A one-dimensional cluster A₂BC with contact forces

The real line holds two bosons A of mass 1, one particle B of mass 9 and a fixed centre C. H = Σpᵢ²/2mᵢ + Σgᵢⱼδ(xᵢ − xⱼ) over six pairs (ħ = 1), where g(AA) = −3, g(AB) = −1, g(AC) = −3 and g(BC) = 0. Is A₂BC stable, and where is the bottom E of its spectrum?

Decimal bounds, including those on the margin of stability, are rounded outwards (lower ones down, upper ones up). Percentages come from the printed bounds.

A pair of reduced mass μ has the cusp exp(−κ|x|), with κ = −μg: κ(AA) = 3 × 1/2 = 3/2, κ(AB) = 1 × 9/10 = 9/10, κ(AC) = 3 × 1 = 3 and κ(BC) = 0 × 9 = 0. So A₂ is bound at −½ × 3/2 × 3 = −9/4, AB is bound at −½ × 9/10 × 1 = −9/20 and AC is bound at −½ × 3 × 3 = −9/2.

Share each particle's kinetic energy equally among its attractive pairs (three for A, two for B), which then have reduced masses μ(AA) = 3/2, μ(AB) = 18/7 and μ(AC) = 3. That gives E ≥ −Σμg²/2 = −1017/28 ≥ −36.3215.

Barta: E is at least the least Hψ/ψ of any positive ψ. The product ψ of the six cusps cancels every δ, and decays in each gap at the rate a = Σκ of the pairs spanning it. With vᵢ = −∂ᵢ ln ψ/mᵢ, the six orderings up to reflection have
ordering | a | v | Hψ/ψ = −Σ½mv² | probability
AABC | 27/5, 39/5, 6 | −27/5, −12/5, 1/5, 0 | −729/50 − 72/25 − 9/50 = −441/25 | 81/1339
AACB | 27/5, 39/5, 9/5 | −27/5, −12/5, 0, 1/5 | −729/50 − 72/25 − 9/50 = −441/25 | 270/1339
ABAC | 27/5, 27/5, 6 | −27/5, 0, −3/5, 0 | −729/50 − 9/50 = −369/25 | 9/103
ABCA | 27/5, 27/5, 27/5 | −27/5, 0, 0, 27/5 | −729/50 − 729/50 = −729/25 | 10/103
ACAB | 27/5, 27/5, 9/5 | −27/5, 0, 18/5, 1/5 | −729/50 − 162/25 − 9/50 = −531/25 | 30/103
BAAC | 9/5, 27/5, 6 | −1/5, −18/5, −3/5, 0 | −9/50 − 162/25 − 9/50 = −171/25 | 27/103
The least value, in ABCA, proves E ≥ −729/25 = −29.1600. The probabilities go as 1/Πa, and averaging gives E ≤ −8613/515 ≤ −16.7242.

The v need not be a gradient. Squaring ∂ᵢ + mᵢvᵢ proves E ≥ −max Σ½mv² whenever the separation speeds of two neighbours, before and after their exchange, add up to at least −2g: 6 for AA, 2 for AB, 6 for AC and 0 for BC. The centre C keeps v = 0. The optimum rounds to this, with v reversed and negated in mirror images.
ordering | v | Σ½mv²
AABC | −5.61, −2.61, 0.34, 0 | 19.6623
AACB | −5.61, −2.61, 0, 0.34 | 19.6623
ABAC | −5.69, −0.7, −1.65, 0 | 19.7543
ABCA | −4.52, 0, 0, 4.35 | 19.67645
ACAB | −4.59, 0, 3.39, 0.87 | 19.68615
BAAC | −1.42, −4.41, −1.41, 0 | 19.7919
In ABCA, for instance, AB has 4.52 − 2.52 = 2 with BACA, BC has 0 + 0 = 0 with ACBA and CA has 4.35 + 1.65 = 6 with ABAC. Hence E ≥ −19.7919.

For an upper bound, let the rate in a gap depend freely on the two groups that it separates: a = 5 for A–ABC, 5.2 for B–A₂C, 10 for C–A₂B, 7.8 for A₂–BC and 8.7 for AB–AC.
ordering | probability | v | Σ½mv² | contacts Σga
AABC | 0.1220 | −5, −2.8, −11/45, 0 | 16.69 | −15 − 7.8 = −22.8
AACB | 0.2346 | −5, −2.8, 0, 26/45 | 17.92 | −15 − 23.4 = −38.4
ABAC | 0.1093 | −5, −37/90, −1.3, 0 | 14.11 | −5 − 8.7 − 30 = −43.7
ABCA | 0.2187 | −5, −37/90, 0, 5 | 25.76 | −5 − 15 = −20
ACAB | 0.2103 | −5, 0, 3.5, 26/45 | 20.13 | −15 − 26.1 − 5.2 = −46.3
BAAC | 0.1051 | −26/45, −3.5, −1.3, 0 | 8.472 | −5.2 − 26.1 − 30 = −61.3
The unrounded entries give E ≤ −18.5831, and sums of 3, 8 and 24 such functions, with identical particles told apart and then symmetrized, give −18.7795, −18.8907 and −18.9354 (1.3 s).

Against E ≤ −18.9354, relative gaps are 92% for shared kinetic energy, 54% for Barta and 4.0% for the unrounded v, whose bound is −19.6854 (10 ms). Uncertified, the optimum's multipliers (and the trial state) give probability 0.304 (0.244) to ABCA, 0.239 (0.238) to AACB and 0.175 (0.207) to ACAB, the trial state's three likeliest orderings, while ⟨δ⟩ is 2.88 (2.77) for AA, 3.09 (2.74) for AB, 4.09 (4.01) for AC and 2.83 (3.92) for BC.

The same bound on the fragments gives thresholds of at least −15.2100 for B + A₂C, at least −6.2501 for A + ABC, −99/20 for AB + AC, at least −4.0566 for C + A₂B and −9/4 for A₂ + BC. So A₂BC is stable, by at least 3.7254, or about 20% of |E|.